Is the CCSD density matrix that of any state? Triazene (H₂NNNH) with N3–H3 at 1.2 Å, (10e, 9o)

The model geometry is planar Cs, with these bond lengths in Å: N1–N2 1.32; N2–N3 1.24; N1–H1 1.02; N1–H2 1.01; N3–H3 1.04. Angles: N3–N2–N1 120°, H1–N1–N2 122°, H2–N1–N2 117°, H3–N3–N2 112°. Dihedrals: N3–N2–N1–H1 0°, H3–N3–N2–N1 0°. From there N3–H3 is set to 1.2 Å, the pieces moving rigidly. H is the Coulomb Hamiltonian of 10 electrons in the 9 natural orbitals of a ¹A′ CASSCF/cc-pVDZ solution, with 7 inner orbitals (7 a′) kept full. This finite model is defined by its integrals in double precision, and its lower bounds say nothing about the continuum.

Orbitals (Cs labels; main atomic weights):
1 (a″): π(N1–N2); N1 2p 86%, N2 2p 13%
2 (a′): σ(N1–H2); N1 2p 43%, H2 1s 32%
3 (a′): σ(N2–N3); N3 2p 42%, N2 2p 39%
4 (a′): σ(N3–H3); N3 2p 52%, H3 1s 42%
5 (a″): π(N2–N3); N3 2p 58%, N2 2p 37%
6 (a″): π*(N2–N3); N2 2p 49%, N3 2p 41%
7 (a′): σ*(N3–H3); H3 1s 51%, N3 2p 31%
8 (a′): σ*(N2–N3); N3 2p 38%, N2 2p 25%, N2 2s 18%
9 (a′): σ*(N1–H2); H2 1s 56%, N1 2p 23%

The determinant Φ with occupations |222220000⟩ lies at −165.0025 hartree. E is H's lowest singlet eigenvalue, in millihartree (mEh) from there, and −E will be called the correlation energy. Which positivity conditions do the CCSD moments break, and does that take the CCSD energy below E?

Energy bounds are rounded outwards (lower ones down, upper ones up), and the Hartree–Fock, MP2, CCSD and CCSD(T) energies towards E. The bounds' gaps, and the percentages that follow, come from the printed numbers.

⟨H⟩ is linear in the one- and two-electron density matrices (the moments), so its minimum under conditions that every state obeys is a lower bound, here certified in interval arithmetic. The minimizing moments are called the optimum. With annihilators a, occupations n = a†a and their total N, ⟨B†B⟩ ≥ 0 for any linear combination B of monomials aa (D), a†a† (Q) or a†a (G). For aaa (T1) or a†aa (T2), the three-electron terms cancel in ⟨B†B + BB†⟩ ≥ 0. The moments are spin-invariant, and obey the sum rules ⟨X(N − 10)⟩ = ⟨XS_z⟩ = 0 for X = 1 or a†a.

Full CI (2,688 ¹A′ functions) gives a state Ψ with the leading weights |222220000⟩ 0.923, |222202000⟩ 0.028, |222020200⟩ 0.015, |221211010⟩ 0.0089, |202220002⟩ 0.0056, |220220020⟩ 0.0031. Ψ proves E ≤ −131.568 and is numerically exact, so a lower bound's gap to that is its own slack. MP2, CCSD (iterated from the CISD amplitudes) and CCSD(T) are floating-point values for the same H, on the restricted Hartree–Fock solution that Φ relaxes to. Its HOMO–LUMO gap is 0.66 hartree. In mEh from Φ, it lies at −0.234, MP2 at −106.714, CCSD at −130.425 and CCSD(T) at −130.943.

The CCSD moments are symmetrized matrix elements between its left (Λ) and right states. They obey the sum rules and give its energy, but since the two states differ, squares need not be positive. Like the optima, they are uncertified. In this selection, n with no arrow counts both spins, and S is an orbital's spin.
rounded mean of | Ψ | CCSD | DQG+T1+T2 | DQG
n₁ | 1.996 | 1.997 | 1.996 | 1.990
n₂ | 1.983 | 1.983 | 1.983 | 1.982
n₃ | 1.977 | 1.977 | 1.976 | 1.974
n₄ | 1.961 | 1.961 | 1.960 | 1.957
n₅ | 1.925 | 1.927 | 1.925 | 1.917
n₆ | 0.078 | 0.075 | 0.079 | 0.091
n₇ | 0.039 | 0.039 | 0.040 | 0.044
n₈ | 0.023 | 0.022 | 0.024 | 0.026
n₉ | 0.018 | 0.017 | 0.018 | 0.020
a†₆↑a†₆↓a₅↓a₅↑ | −0.167 | −0.165 | −0.167 | −0.176
a†₇↑a†₇↓a₄↓a₄↑ | −0.123 | −0.123 | −0.124 | −0.131
a†₉↑a†₉↓a₂↓a₂↑ | −0.077 | −0.078 | −0.077 | −0.077
S₅·S₆ | −0.009 | −0.008 | −0.008 | −0.008
S₃·S₈ | −0.007 | −0.006 | −0.006 | −0.007

An eigenvalue is the least value of a condition's mean square over B with coefficients of norm 1. For the CCSD moments:
condition | eigenvalue | its operator B
D | −0.00010 | 0.57 a₈↓a₆↑ − 0.57 a₈↑a₆↓ + 0.41 a₇↓a₆↑ − 0.41 a₇↑a₆↓ + …
Q | −0.00014 | 0.83 a†₅↑a†₅↓ − 0.45 a†₄↑a†₄↓ − 0.23 a†₃↑a†₃↓ + 0.14 a†₆↑a†₆↓ + …
G | −0.00016 | 0.48 a†₅↑a₆↑ − 0.48 a†₅↓a₆↓ − 0.48 a†₄↑a₇↑ + 0.48 a†₄↓a₇↓ − 0.11 a†₄↑a₈↑ + …
T1 | −0.00009 | 0.93 a₆↓a₆↑a₁↑ + 0.22 a₉↓a₆↑a₂↑ + 0.16 a₅↓a₅↑a₁↑ − 0.13 a₉↑a₆↑a₂↓ + 0.11 a₆↓a₆↑a₅↑ + …
T2 | −0.00022 | 0.48 n₆↓a₆↑ − 0.32 n₅↑a₆↑ − 0.31 a†₃↑a₈↑a₅↑ + 0.26 n₈↑a₆↑ − 0.21 n₅↓a₆↑ + …

CCSD violates D, for example on orbitals 3 [σ(N2–N3)], 4 [σ(N3–H3)], 7 [σ*(N3–H3)] and 8 [σ*(N2–N3)]. Take B₁ = a₄↑a₃↑ and B₂ = a₈↑a₇↑.
rounded mean of | Ψ | CCSD
B₁†B₁ = n₃↑n₄↑ | 0.969082 | 0.969498
B₂†B₂ = n₇↑n₈↑ | 0.000435 | 0.000152
B₁†B₂ = a†₃↑a†₄↑a₈↑a₇↑ | −0.013014 | −0.012594
In the last column the cross term's size exceeds the Cauchy–Schwarz limit √(0.969498×0.000152) = 0.012139. For B = B₁ + 66B₂, ⟨B†B⟩ = 0.969498 + 4356×0.000152 − 132×0.012594 = −0.030798, against 1.146094 in Ψ.

CCSD violates Q, for example on orbitals 3 [σ(N2–N3)], 5 [π(N2–N3)] and 6 [π*(N2–N3)]. Take B₁ = a†₆↑a†₆↓, B₂ = a†₅↑a†₅↓ and B₃ = a†₃↑a†₃↓.
rounded mean of | Ψ | CCSD
B₁†B₁ = (1−n₆↑)(1−n₆↓) = 1 − n₆↑ − n₆↓ + n₆↑n₆↓ | 0.95262 | 0.95405
B₂†B₂ = (1−n₅↑)(1−n₅↓) = 1 − n₅↑ − n₅↓ + n₅↑n₅↓ | 0.02980 | 0.02878
B₃†B₃ = (1−n₃↑)(1−n₃↓) = 1 − n₃↑ − n₃↓ + n₃↑n₃↓ | 0.00458 | 0.00431
B₁†B₂ = a₆↓a₆↑a†₅↑a†₅↓ = a†₅↑a†₅↓a₆↓a₆↑ | −0.16707 | −0.16530
B₁†B₃ = a₆↓a₆↑a†₃↑a†₃↓ = a†₃↑a†₃↓a₆↓a₆↑ | −0.00949 | −0.00947
B₂†B₃ = a₅↓a₅↑a†₃↑a†₃↓ = a†₃↑a†₃↓a₅↓a₅↑ | 0.00259 | 0.00264
For B = 2B₁ + 12B₂ − 3B₃, the last column gives ⟨B†B⟩ = 4×0.95405 + 144×0.02878 + 9×0.00431 − 48×0.16530 + 12×0.00947 − 72×0.00264 = −0.01153, against 0.05094 in Ψ.

CCSD violates G, for example on orbitals 4 [σ(N3–H3)], 5 [π(N2–N3)], 6 [π*(N2–N3)], 7 [σ*(N3–H3)] and 8 [σ*(N2–N3)]. Take B₁ = a†₆↑a₄↓, B₂ = a†₅↑a₈↓ and B₃ = a†₅↑a₇↓.
rounded mean of | Ψ | CCSD
B₁†B₁ = n₄↓(1−n₆↑) = n₄↓ − n₄↓n₆↑ | 0.943723 | 0.944493
B₂†B₂ = (1−n₅↑)n₈↓ = n₈↓ − n₅↑n₈↓ | 0.004202 | 0.003617
B₃†B₃ = (1−n₅↑)n₇↓ = n₇↓ − n₅↑n₇↓ | 0.002282 | 0.001409
B₁†B₂ = a†₄↓a₆↑a†₅↑a₈↓ = a†₄↓a†₅↑a₈↓a₆↑ | 0.015029 | 0.014628
B₁†B₃ = a†₄↓a₆↑a†₅↑a₇↓ = a†₄↓a†₅↑a₇↓a₆↑ | 0.032750 | 0.031880
B₂†B₃ = (1 − n₅↑)a†₈↓a₇↓ | −0.000587 | −0.000598
For B = B₁ − 8B₂ − 25B₃, the last column gives ⟨B†B⟩ = 0.944493 + 64×0.003617 + 625×0.001409 − 16×0.014628 − 50×0.031880 − 400×0.000598 = −0.010642, against 0.526137 in Ψ.

The lower bounds L are:
conditions | L | gap over −E | seconds
DQ | −1249.525 | 850% | 0.5
DQG | −141.606 | 7.6% | 0.7
DQG+T1 | −134.989 | 2.6% | 1.9
DQG+T1+T2 | −132.046 | 0.36% | 19
Each comes with an identity ⟨H⟩ − L = a sum of squares, which holds for any moments that obey the sum rules. Split by condition, the certificates found give, in mEh:
certificate | moments | D | Q | G | T1 | T2 | rounding | ⟨H⟩ − L
DQ | Ψ | 177.752 | 940.204 | – | – | – | 0.001 | 1117.957
DQ | CCSD | 177.902 | 941.199 | – | – | – | −0.001 | 1119.100
DQG | Ψ | 0.646 | 1.509 | 7.882 | – | – | 0.001 | 10.038
DQG | CCSD | 0.609 | 1.521 | 9.052 | – | – | −0.001 | 11.181
DQG+T1 | Ψ | 0.027 | 0.187 | 1.795 | 1.411 | – | 0.001 | 3.421
DQG+T1 | CCSD | 0.001 | 0.174 | 3.174 | 1.215 | – | 0.000 | 4.564
DQG+T1+T2 | Ψ | 0.001 | 0.004 | 0.249 | 0.003 | 0.220 | 0.001 | 0.478
DQG+T1+T2 | CCSD | 0.000 | 0.023 | 0.797 | 0.004 | 0.797 | 0.000 | 1.621

CCSD is at least 1.143 mEh above E (about 0.87% of −E), although no state has its moments. CCSD(T) is at least 0.625 mEh above E (about 0.48% of −E). MP2 is at least 24.854 mEh above E (about 19% of −E).